A one-dimensional mixture of one Bose gas and two Fermi gases with contact repulsion

Spinless particles fill an infinite line, with ħ = 1, total density 1 and pair potentials λc δ(x − x′). We bound the ground-state energy per particle, E, at λ = 0.05, 0.1, 0.5 and 10.

Species | Density | Mass | c with A | c with B | c with C
A (boson) | 0.1 | 1 | 2 | 1 | 0
B (fermion) | 0.2 | 1 | 1 | – | 2
C (fermion) | 0.7 | 0.5 | 0 | 2 | –

Bounds on E and e(γ) are rounded outwards (lower ones down, upper ones up). Gaps come from the printed numbers.

A Lieb–Liniger gas of density n, inverse mass μ and coupling g has the energy density μn³e(γ)/2, with γ = g/(μn). Here e rises from γ at weak coupling to π²/3, and is enclosed from its integral equation, at the unrounded γ. The lowest state of any symmetry is bosonic, so this is a lower bound for any set of species that share μ and g. Split H into such pieces, where the μ's of those that hold a species add to at most its 1/mass, and the g's of those that hold a pair to at most its λc. The pieces' energies add to a lower bound. Like fermions never meet, so their coupling counts as ∞.

λ | Piece | n | μ | g | γ | e(γ) ≥ | Energy
0.05 | AB | 0.3 | 0.031 | 0.05 | 5.38 | 1.8287 | 0.00077
0.05 | BC | 0.9 | 0.011 | 0.1 | 10.1 | 2.3178 | 0.00929
0.05 | A | 0.1 | 0.969 | 0.05 | 0.516 | 0.37575 | 0.00018
0.05 | B | 0.2 | 0.958 | ∞ | ∞ | 3.2898 | 0.01261
0.05 | C | 0.7 | 1.989 | ∞ | ∞ | 3.2898 | 1.12220
So E ≥ 1.1450.
0.1 | AB | 0.3 | 0.063 | 0.1 | 5.29 | 1.815546 | 0.0015441
0.1 | BC | 0.9 | 0.023 | 0.2 | 9.66 | 2.286270 | 0.0191669
0.1 | A | 0.1 | 0.937 | 0.1 | 1.07 | 0.6716215 | 0.0003147
0.1 | B | 0.2 | 0.914 | ∞ | ∞ | 3.289868 | 0.0120278
0.1 | C | 0.7 | 1.977 | ∞ | ∞ | 3.289868 | 1.1154478
So E ≥ 1.1485.
0.5 | AB | 0.3 | 0.29 | 0.5 | 5.75 | 1.883 | 0.0074
0.5 | BC | 0.9 | 0.11 | 1 | 10.1 | 2.317 | 0.0929
0.5 | A | 0.1 | 0.71 | 0.5 | 7.04 | 2.047 | 0.0007
0.5 | B | 0.2 | 0.6 | ∞ | ∞ | 3.289 | 0.0079
0.5 | C | 0.7 | 1.89 | ∞ | ∞ | 3.289 | 1.0661
So E ≥ 1.175.
10 | BC | 0.9 | 1 | 20 | 22.2 | 2.773 | 1.011
10 | A | 0.1 | 1 | 20 | 200 | 3.225 | 0.002
10 | C | 0.7 | 1 | ∞ | ∞ | 3.289 | 0.564
So E ≥ 1.57. Unused coupling: AB 10.

From above, a group of species shares one Lieb–Liniger wavefunction, with μ averaged over its particles and g over its pairs. Groups that overlap are independent, and add the mean field λc n n′ for each two of their species. Separate domains divide the line; n is then the density inside one, and its energy is weighted by its share.

λ | Group | Domain (share) | n | μ | g | γ | e(γ) ≤ | Energy
0.05 | A | 1 (1) | 0.1 | 1 | 0.1 | 1.00 | 0.6393 | 0.00032
0.05 | B | 1 (1) | 0.2 | 1 | ∞ | ∞ | 3.290 | 0.01316
0.05 | C | 1 (1) | 0.7 | 2 | ∞ | ∞ | 3.290 | 1.12847
Mean field adds 0.01500, so E ≤ 1.1570.
0.1 | A | 1 (1) | 0.1 | 1 | 0.2 | 2.00 | 1.051 | 0.00053
0.1 | B | 1 (1) | 0.2 | 1 | ∞ | ∞ | 3.290 | 0.01316
0.1 | C | 1 (1) | 0.7 | 2 | ∞ | ∞ | 3.290 | 1.12847
Mean field adds 0.03000, so E ≤ 1.1722.
0.5 | A | 1 (1) | 0.1 | 1 | 1 | 10.0 | 2.311 | 0.0012
0.5 | B | 1 (1) | 0.2 | 1 | ∞ | ∞ | 3.290 | 0.0132
0.5 | C | 1 (1) | 0.7 | 2 | ∞ | ∞ | 3.290 | 1.1285
Mean field adds 0.1500, so E ≤ 1.293.
10 | A | 1 (0.82) | 5/41 | 1 | 20 | 164 | 3.212 | 0.002
10 | C | 1 (0.82) | 35/41 | 2 | ∞ | ∞ | 3.290 | 1.678
10 | B | 2 (0.18) | 10/9 | 1 | ∞ | ∞ | 3.290 | 0.406
So E ≤ 2.09.

Method | λ = 0.05 | λ = 0.1 | λ = 0.5 | λ = 10
E ≥, pieces of one species (0.02 s per λ) | 1.1419 | 1.1421 | 1.142 | 1.14
E ≥, pieces of up to two species (0.04 s) | 1.1450 | 1.1485 | 1.175 | 1.57
E ≥, pieces of up to three species (0.04 s) | 1.1450 | 1.1485 | 1.175 | 1.57
E ≤, all independent | 1.1570 | 1.1722 | 1.293 | 4.15
E ≤, one group | 2.7964 | 2.7964 | 2.797 | 2.80
E ≤, all apart | 2.1740 | 2.2153 | 2.346 | 2.67
E ≤, best grouping | 1.1570 | 1.1722 | 1.293 | 2.09
best gap/upper bound | 1.0% | 2.0% | 9.1% | 25%